He⁺ in a trap and in an electric field of 1, m = 1: finding a lower bound with a short, complete proof

An electron moves at distance r from a nucleus of charge 2 fixed at the origin. A harmonic trap of frequency 1 is centred on the origin. An electric field of 1 is parallel to z. E is the lowest level with angular momentum 1 about the z axis. In atomic units
  H = −∇²/2 + V, with V = −2/r + z + r²/2.
A large variational calculation gives a computed E, which guides the searches but is not used in the proofs. The task is to prove a lower bound without a basis set, and to find an upper bound.

The configurations are |z| ≤ r. The lowest state is unique and has no nodes beyond those that its symmetry forces, so it is χ times a function of r and z, where χ = x + iy. As ∇²χ = 0, ∇²(χf) = χΔf, where Δf = ∇²f + 2∇χ·∇f/χ. Then
  |∇r|² = 1, |∇z|² = 1, ∇r·∇z = z/r, Δr = 4/r, Δz = 0.

The local energy of φ = χ exp(−S) is
  W = Hφ/φ = V + ΔS/2 − |∇S|²/2.
For any state ψ of this form, integration by parts gives ⟨ψ|H − W|ψ⟩ = ∫|∇ψ − ψ∇φ/φ|²/2 ≥ 0, so E ≥ inf W (Barta's inequality). Here S must be finite inside the region. It may have cusps, but no kink across a surface, which would add a delta function to W. To be checked by hand, the proof must be short, so allow at most 15 terms in the numerator of W minus a constant, as one fraction in r and z. Limits are for ε → 0⁺. Proved bounds are rounded outwards.

A beam search adds simple terms to S one at a time, within that limit, with constants sized from the variational calculation. At each step it keeps up to three forms of S, judged by their gap to the computed E and the length of the numerator, and in all it tries about 55. The steps below retrace the winning form, and show in hindsight that all but the last fall short of the final bound. Each new term is compared with others that are picked afterwards, from those that do clearly worse, or from the best few of those that are too long for the search.

Start with S = αr + βz, for which
  W = 2(α − 1)/r − α²/2 − β²/2 − αβz/r + z + r²/2.
A search over simple configurations finds a few that bound inf W from above.
  At r = 1.5, z = −1.5 (along −z), W is W₁ = −α²/2 + αβ − β²/2 + 4α/3 − 41/24.
  At r = 1, z = 1 (along +z), W is W₂ = −α²/2 − αβ − β²/2 + 2α − 1/2.
So inf W ≤ 2W₁/3 + W₂/3 = −α²/2 + αβ/3 − β²/2 + 14α/9 − 47/36 = 1/18 − (9α − 3β − 14)²/162 − (12β − 7)²/324. Whatever the coefficients, that is at most 0.06.

Some candidates for a term γf, with all the coefficients optimized (computed):
  f | terms in the numerator | best γ | inf W
  r² | 6 | 0.30 | 0.30
  r² − z² | 8 | 0.14 | 0.19
  ln(2 + z²) | 15 | −0.11 | 0.14
  ln(5 + r²) | 13 | 2.1 | 0.18
  z²/(2 + r²) | 32 | −0.13 | 0.17
The winning form has f = r², for which Δf = 10, so that S = αr + βz + γr² and
  W = 2(α − 1)/r + 5γ − β²/2 + z + r²/2 − (α + 2γr)²/2 − βz(α + 2γr)/r.
A search over simple configurations finds a few that bound inf W from above.
  At r = 0.75, z = 0.75 (along +z), W is W₁ = −α²/2 − αβ − 3αγ/2 − β²/2 − 3βγ/2 − 9γ²/8 + 8α/3 + 5γ − 157/96.
  At r = 2, z = −2 (along −z), W is W₂ = −α²/2 + αβ − 4αγ − β²/2 + 4βγ − 8γ² + α + 5γ − 1.
So inf W ≤ 27W₁/55 + 28W₂/55 = −α²/2 + αβ/55 − 61αγ/22 − β²/2 + 13βγ/10 − 37γ²/8 + 20α/11 + 5γ − 2309/1760, which is concave. Whatever the coefficients, that is at most 0.35.

Some candidates for a term δf, with all the coefficients optimized (computed):
  f | terms in the numerator | best δ | inf W
  r² − z² | 8 | 0.053 | 0.431
  1/(2 + r − z) | 32 | −1.8 | 0.519
  z³/r | 13 | 0.032 | 0.354
Another candidate within the limit, z²/r, does better at this step. But the winning form has f = r² − z², for which Δf = 8, so that S = αr + βz + γr² + δ(r² − z²) and
  W = 2(α − 1)/r + 5γ + 4δ + z + r²/2 − (α + 2γr + 2δr)²/2 − (β − 2δz)²/2 − z(α + 2γr + 2δr)(β − 2δz)/r.
A search over simple configurations finds a few that bound inf W from above.
  At r = ε, z = −ε (at the origin, along −z), εW tends to C₁ = 2α − 2, which must not be negative.
  At r = 0.5, z = 0.5 (along +z), W is W₁ = −α²/2 − αβ − αγ − β²/2 − βγ − γ²/2 + 4α + 5γ + 4δ − 27/8.
  At r = 1.75, z = −1.25 (at 136° to +z), W is W₂ = −α²/2 + 5αβ/7 − 7αγ/2 − 12αδ/7 − β²/2 + 5βγ/2 − 49γ²/8 − 6γδ − 3δ² + 8α/7 + 5γ + 4δ − 193/224.
  At r = 1.5, z = −0.5 (at 109° to +z), W is W₃ = −α²/2 + αβ/3 − 3αγ − 8αδ/3 − β²/2 + βγ − 9γ²/2 − 8γδ − 4δ² + 4α/3 + 5γ + 4δ − 17/24.
So inf W ≤ 3W₁/20 + 2W₂/5 + 9W₃/20 + C₁/20 = −α²/2 + 2αβ/7 − 29αγ/10 − 66αδ/35 − β²/2 + 13βγ/10 − 91γ²/20 − 6γδ − 3δ² + 123α/70 + 5γ + 4δ − 711/560, which is concave. Whatever the coefficients, that is at most 0.449.

Some candidates for a term ηf, with all the coefficients optimized (computed):
  f | terms in the numerator | best η | inf W
  rz | 10 | 0.078 | 0.476
  z/(3 + r)² | 30 | −3.6 | 0.492
  z³/r | 15 | −0.023 | 0.452
  ln(0.5 + r) | 14 | 0.88 | 0.471
The winning form has f = rz, for which Δf = 6z/r, so that S = αr + βz + γr² + δ(r² − z²) + ηrz.
The optimum has α ≈ 1.00, β ≈ 0.627, γ ≈ 0.330, δ ≈ 0.0191 and η ≈ 0.0783. To leave room to round the coefficients, aim for E ≥ 0.47. No short proof of that is found, so settle for E ≥ 0.456. The best bound proved along the way is E ≥ 0.47, with S = r + 31z/50 + 33r²/100 + (r² − z²)/50 + 2rz/25, but its proof is not short enough to check by hand.

Round the coefficients to fractions one at a time, optimizing the rest again. Repeat with larger denominators, and keep the shortest proof found. With S = r + 31z/50 + 8r²/25 + (r² − z²)/50 + 2rz/25,
  ∂S/∂r = 1 + 17r/25 + 2z/25
  ∂S/∂z = 31/50 + 2r/25 − z/25
  ΔS = 4/r + 84/25 + 12z/(25r)
Multiply W − 0.456 by D = 5000r, which is positive, one part at a time:
  D(V − 0.456) = −10000 − 2280r + 5000rz + 2500r³
  DΔS/2 = 10000 + 8400r + 1200z
  D|∇S|²/2 = 4r(25 + 17r + 2z)² + 4z(25 + 17r + 2z)(31 + 4r − 2z) + r(31 + 4r − 2z)²
    = 3461r + 3100z + 3648r² + 2784rz + 48z² + 1172r³ + 528r²z − 84rz² − 16z³
  N = D(W − 0.456) = 2659r − 1900z − 3648r² + 2216rz − 48z² + 1328r³ − 528r²z + 84rz² + 16z³
Put z = r − 2rv, with r ≥ 0 and 0 ≤ v ≤ 1. Then
  N = rN₁
  N₁ = 759 − 1480r + 3800v + 900r² − 4240rv + 624r²v − 192rv² + 528r²v² − 128r²v³
    = (1 − v)³N₂ + v(1 − v)²N₃ + v²(1 − v)N₄ + v³N₅
  N₂ = 759 − 1480r + 900r²
    Its terms come closest to cancelling near r = 0.92, so try simple squares, including some that are small there, and choose among them by linear programming:
    = 740(1 − r)² + 19 + 160r²
  N₃ = 6077 − 8680r + 3324r²
    Its terms come closest to cancelling near r = 1.4, so try simple squares, including some that are small there, and choose among them by linear programming:
    = 366(4 − 3r)² + 221 + 104r + 30r²
  N₄ = 9877 − 13112r + 4476r²
    Its terms come closest to cancelling near r = 1.5, so try simple squares, including some that are small there, and choose among them by linear programming:
    = 1095(3 − 2r)² + 22 + 28r + 96r²
  N₅ = 4559 − 5912r + 1924r²
    Its terms come closest to cancelling near r = 1.5, so try simple squares, including some that are small there, and choose among them by linear programming:
    = 20(11 − 7r)² + 236(3 − 2r)² + 15
In the final forms, every term is a product of squares and of factors that are nonnegative in the allowed ranges, so W ≥ 0.456 everywhere, and E ≥ 0.456.

For an upper bound, try ψ = χP exp(−S), with S = αr and P a polynomial. With the parameters optimized (computed), a constant polynomial gives 0.937. Add up to three more terms, one at a time, for as long as each closes at least 5% of the gap to the computed E and leaves the working short.
For the first of them, eight candidates are tried. The best, and a few of those that do clearly worse, would give:
  rz: 0.786
  z: 0.708
  rz²: 0.923
  r²z: 0.864
  r²: 0.832
Keep z.
The other seven are tried for the next term, and are listed in the same way:
  r³: 0.691
  rz: 0.699
  r: 0.669
Keep r.
The other six are tried for the next term, and are listed in the same way:
  r³: 0.629
  r²: 0.627
  rz: 0.622
  rz²: 0.667
  z²: 0.657
Keep rz.

Take S = 8r/3 and P = 3 − z + 35r − 22rz. By the variational principle E ≤ ⟨WP² + |∇P|²/2⟩/⟨P²⟩, where ⟨X⟩ is the mean of X with weight |χ|² exp(−2S). Here
  W = V + ΔS/2 − |∇S|²/2 = 10/(3r) − 32/9 + z + r²/2
  P² = 9 + 210r − 6z + 1225r² − 202rz + z² − 1540r²z + 44rz² + 484r²z²
  |∇P|²/2 = 613 − 35z/r + 22r + 22z²/r − 1540z + 242r² + 726z²
Averaged over directions with weight |χ|², z → 0, z² → r²/5 and z³ → 0. The radial integral has the weight r⁴, with r from 0 to ∞. Every integrand is then a polynomial times an exponential, and ∫rⁿ exp(−kr) = n!/kⁿ⁺¹.
With the exact means, ⟨P²⟩ ≈ 1711 and ⟨WP² + |∇P|²/2⟩ ≈ 1067, which proves E ≤ 0.624.

Together, 0.456 ≤ E ≤ 0.624, a window of 0.168.